Free energy of the three-state Potts antiferromagnet in a field on the trellis lattice

The infinite trellis lattice has sites A and B in each cell (x,y). The bonds are A–A(1,0), A–B, A–B(−1,0), A–B(0,−1), B–B(1,0) and their translates, where a bare letter means cell 0. Each site has a colour a, b or c. δᵢⱼ is 1 for equal colours, uᵢ is 1 for colour a, and both are otherwise 0. The Boltzmann weight has a factor (2/3)^δᵢⱼ for each bond and 2^uᵢ for each site. Z sums these weights on a box of N sites with free boundaries. Bound p = lim (ln Z)/N, which is −βf per site.

Bounds are rounded outwards (lower ones down, upper ones up). Gaps and percentages come from the printed numbers, unless stated otherwise.

Give the states a, b, c independent probabilities (3/7, 2/7, 2/7) on every site. By Gibbs–Bogoliubov, p is at least any state's entropy plus its mean log weight, here 1.0790 + (85/98) ln(2/3) + (3/7) ln 2, so p ≥ 1.0243.

Order the sites by y, then x, then letter, and write the weight as a product of one factor W per site, which depends on that site and on a few earlier ones, its shield. Summing over the last site turns its W into a number R(shield), and so on backwards, so each site multiplies Z by between min R and max R. Moving a positive factor from some sites in one W to their translates in another leaves p unchanged, and can make R more even. Each site is numbered 0, and its shield 1, 2, … is the first k of its list, but always includes those before the semicolon, with which it interacts.
A: B(−1,0), A(−1,0), B(0,−1); B(1,−1), B(2,−1), B(3,−1), B(4,−1), B(−2,0)
B: A, B(−1,0); B(1,−1), B(2,−1), B(3,−1), B(−2,0), B(4,−1), B(−3,0)
Shield states are listed up to exchanging b and c.

With nothing moved, only the sites that interact with site 0 matter.
A: W = (2/3)^(δ₀₁ + δ₀₂ + δ₀₃) · 2^u₀, so R(aaa) = 16/27 + 2 = 70/27, R(aab) = R(aba) = R(baa) = 8/9 + 2/3 + 1 = 23/9, R(abb) = R(bab) = R(bba) = 4/3 + 4/9 + 1 = 25/9, R(abc) = R(bac) = R(bca) = 4/3 + 2×2/3 = 8/3, R(bbb) = 2 + 8/27 + 1 = 89/27, R(bbc) = R(bcb) = R(bcc) = 2 + 4/9 + 2/3 = 28/9.
B: W = (2/3)^(δ₀₁ + δ₀₂) · 2^u₀, so R(aa) = 8/9 + 2 = 26/9, R(ab) = R(ba) = 4/3 + 2/3 + 1 = 3, R(bb) = 2 + 4/9 + 1 = 31/9, R(bc) = 2 + 2×2/3 = 10/3.
Hence 23/9 × 26/9 ≤ e^(2p) ≤ 89/27 × 31/9, and 0.999 ≤ p ≤ 1.215.

At k = 2, move factors from 1,2 of B to 0,1 of A; 2 of A to 0 of A; 1 of A to 0 of B; 3 of A to 0 of B; 1 of B to 0 of A and 2 of B to 0 of B.
A: W = (2/3)^(δ₀₁ + δ₀₂ + δ₀₃) · 2^u₀ · (22/21)^δ₀₁ · (15/16)^(u₀ − u₂ − u₃) · (18/17)^u₁ · (14/15)^u₀, so R(aaa) = 0.654 + 2×1.205 = 3.064, R(aab) = R(aba) = 2.803, R(abb) = 2.824, R(abc) = 2.706, R(baa) = 2.817, R(bab) = R(bba) = 2.808, R(bac) = R(bca) = 1.2444 + 0.7450 + 0.7111 ≈ 2.701, R(bbb) = 3.060, R(bbc) = R(bcb) = 2.882, R(bcc) = 2.893.
B: W = (2/3)^(δ₀₁ + δ₀₂) · 2^u₀ · (21/22)^δ₁₂ · (17/18)^u₀ · (15/16)^u₀ · (15/14)^(−u₀ + u₁ + u₂), so R(aa) = 0.80492 + 2×1.09578 ≈ 2.996, R(ab) = R(ba) = 1.181 + 0.714 + 1.071 = 2.966, R(bb) = 1.5777 + 0.4242 + 0.9545 ≈ 2.956, R(bc) = 1.6528 + 2×0.6667 ≈ 2.986.
Hence, rounding outwards, 2.700 × 2.956 ≤ e^(2p) ≤ 3.064 × 2.997, and 1.038 ≤ p ≤ 1.109.

Next, arbitrary moved factors are optimized for each side separately, the lower one by a local search. The upper bound is then the Markov entropy decomposition, which replaces the entropy per site by that of a site given its shield. Gaps are relative to Δ = p − 0.9918, the gain over uniformly random states, which is 0.0717 at the midpoint of the best bounds.
k | shield states | p ≥ | p ≤ | gap/Δ | time
2 | 19 | 1.049 | 1.077 | 39% | 0.2 s
3 | 28 | 1.054 | 1.077 | 32% | 0.2 s
4 | 82 | 1.0620 | 1.0645 | 3.5% | 0.3 s
5 | 244 | 1.06328 | 1.06365 | 0.52% | 0.5 s
6 | 730 | 1.06337 | 1.06354 | 0.24% | 0.9 s
7 | 2,188 | 1.063428 | 1.063490 | 0.086% | 6 s
8 | 6,562 | 1.063454 | 1.063477 | 0.032% | 48 s

Adding B(1,−1) for A and B(2,−1) for B at k = 4 divides the gap by 9.2, while adding B(1,−1) for B at k = 3 removes 18% of it. The Bethe approximation, 1.0668, lies 4.6% of Δ above the best upper bound. At k = 5, the upper bound is 1.215 with nothing moved, 1.1242 with one-site factors, 1.06492 with pairs, 1.06368 with triples and 1.06365 with four-site factors, as with all factors. Leaving one site that doesn't interact with site 0 out of a k = 5 shield raises the unrounded upper bound by these shares of Δ: for A, B(1,−1) 17%, B(2,−1) 0.93%; for B, B(1,−1) 17%, B(2,−1) 2.9%, B(3,−1) 0.56%.

The local distribution that attains the k = 8 upper bound has, uncertified, ⟨δᵢⱼ⟩ = 0.273 and ⟨uᵢ⟩ = 0.425, against 0.347 and 0.429 in the product state. With the weight 2^(uᵢ) changed to w^(uᵢ), w = 100/51 gives p ≤ 1.055086 and w = 51/25 gives p ≤ 1.071921. As p is convex in ln w, with slope ⟨uᵢ⟩, chords to p ≥ 1.063454 prove 0.4225 ≤ ⟨uᵢ⟩ ≤ 0.4276, averaged over sites.